The Ising ferromagnet in a field on a three-dimensional net with coordination 4 and 6, from its Lee–Yang zeros

The infinite net has sites A, B and C in each cell (r₁,r₂,r₃). The bonds are A–A(0,0,1), A–B, A–C, A–C(1,0,0), A–C(0,−1,0), B–B(0,0,1), B–C and their translates, where a bare letter means cell 0. Relative to all spins up, each bond of unlike spins has weight u = e^(−2βJ) = 3/4, and each down spin z = e^(−2βh) = 1/3. Bound p = lim (ln Z)/N per site.

Bounds are rounded outwards (lower ones down, upper ones up), and the table's gaps come from the printed numbers.

By Lee and Yang all zeros lie at z = e^(iθ), so p is the mean of g(x) = ½ ln(4/9 + (1/3)x) over x = 2 − 2cos θ in [0, 4], and g's derivatives alternate in sign. The cluster expansion p = Σ bₖzᵏ gives cₖ = ⟨cos kθ⟩ = −k bₖ, and then ⟨x⟩ = 2 − 2c₁, ⟨x²⟩ = 6 − 8c₁ + 2c₂, and so on.

A cell has two sites of coordination 4 and one site of coordination 6, seven bonds, one triangle and one four-ring. Expanding the density of down spins on Weitz's tree of self-avoiding walks gives, per cell of three sites:
3b₁ = 2u⁴ + u⁶, so c₁ ≈ −0.2703
3b₂ = 2u⁶ + u⁸ − 3u¹⁰ − (3/2)u¹², so c₂ ≈ −0.1597
3b₃ = 4u⁸ − u¹⁰ − (19/3)u¹² − 10u¹⁴ + 11u¹⁶ + (10/3)u¹⁸, so c₃ ≈ −0.09438
3b₄ = 9u¹⁰ − 8u¹² − 9u¹⁴ − (103/2)u¹⁶ + 76u¹⁸ + (71/2)u²⁰ − 44u²² − (35/4)u²⁴, so c₄ ≈ −0.04088
3b₅ = 22u¹² − 19u¹⁴ − 61u¹⁶ − 106u¹⁸ + (1127/5)u²⁰ + 399u²² − 582u²⁴ − 83u²⁶ + 180u²⁸ + (126/5)u³⁰, so c₅ ≈ −0.01120
3b₆ = u¹² + 59u¹⁴ − 54u¹⁶ − (973/3)u¹⁸ + (5/2)u²⁰ + 527u²² + (13409/6)u²⁴ − 3415u²⁶ − 1873u²⁸ + 3702u³⁰ − (85/2)u³² − 741u³⁴ − 77u³⁶, so c₆ ≈ 0.01188
The next cₖ are about 0.0288, 0.0291, 0.0239.

For k = 0, 1, …, the moments mₖ = ⟨xᵏ⟩ begin 1, 5203/2048, then about 7.84262, 26.3798, 92.7523, 334.872. The means of (4 − x)xᵏ begin 2989/2048, then about 2.31949, 4.99073, 12.7668, 36.1375. These means, and the rules and series below, use the unrounded cₖ.

A Gauss, Radau or Lobatto rule replaces the spectrum by a few weighted nodes with the same moments up to order K, fixing none, one or both ends of x's range as nodes. The others are the roots of a polynomial that is orthogonal under the weight which vanishes at those ends. The rule integrates a Hermite interpolant of g, whose remainder has one sign, so rules with a node at 0 give lower bounds and the others upper bounds.
K = 1: Lobatto gives 0.36487 g(0) + 0.6351 g(4) ≈ −0.1479 + 0.1827, so p ≥ 0.034.
   Gauss gives g(2.541), so p ≤ 0.128.
K = 2: Radau gives 0.1770 g(0) + 0.8230 g(3.087) ≈ −0.072 + 0.159, so p ≥ 0.087.
   Radau gives 0.6054 g(1.589) + 0.3946 g(4) ≈ −0.008 + 0.114, so p ≤ 0.106.
K = 3: Lobatto gives 0.09537 g(0) + 0.58323 g(2.1517) + 0.3214 g(4) ≈ −0.03867 + 0.04370 + 0.09246, so p ≥ 0.0974.
   Gauss, from the roots of x² − 4.6497x + 3.9700, gives 0.4100 g(1.127) + 0.59003 g(3.5227) ≈ −0.04065 + 0.14208, so p ≤ 0.1015.
K = 4: Radau, from the roots of x² − 5.21669837x + 5.72040348, gives 0.05416777 g(0) + 0.4376198 g(1.567637) + 0.50821243 g(3.6490614) ≈ −0.0219631 − 0.0073448 + 0.1289077, so p ≥ 0.09959.
   Radau, from the roots of x² − 3.706643x + 2.471286, gives 0.29602 g(0.87173) + 0.4578 g(2.835) + 0.24613 g(4) ≈ −0.04557 + 0.07529 + 0.07081, so p ≤ 0.10053.

Gaps are relative to the last row's midpoint, p ≈ 0.100.
K | p ≥ | p ≤ | gap/p
5 | 0.10009 | 0.10033 | 0.24%
6 | 0.100216 | 0.100275 | 0.059%
7 | 0.100247 | 0.100263 | 0.016%
8 | 0.1002550 | 0.1002590 | 0.0040%
9 | 0.1002570 | 0.1002582 | 0.0012%
These rules and 9 exact moments took 4 s. The cluster expansion begins with about 0.09009 + 0.008875 + 0.001165 + 0.0001262 ≈ 0.1003. Over a range of z, K = 8 gives:
z | p ≥ | p ≤
1/10 | 0.027857 | 0.027858
1/4 | 0.073090 | 0.073091
1/3 | 0.100255 | 0.100259
1/2 | 0.15957 | 0.15968
3/4 | 0.2613 | 0.2634
9/10 | 0.3265 | 0.3338

The magnetization is M = ⟨(8/9)/(4/9 + (1/3)x)⟩. That function's derivatives have the opposite signs, so the K = 9 rules swap sides and give 0.776298 ≤ M ≤ 0.776318. Using only |cₖ| ≤ 1 beyond order 9 would leave a gap of 4.9×10⁻⁶ in p, 4.1 times the one in the row K = 9.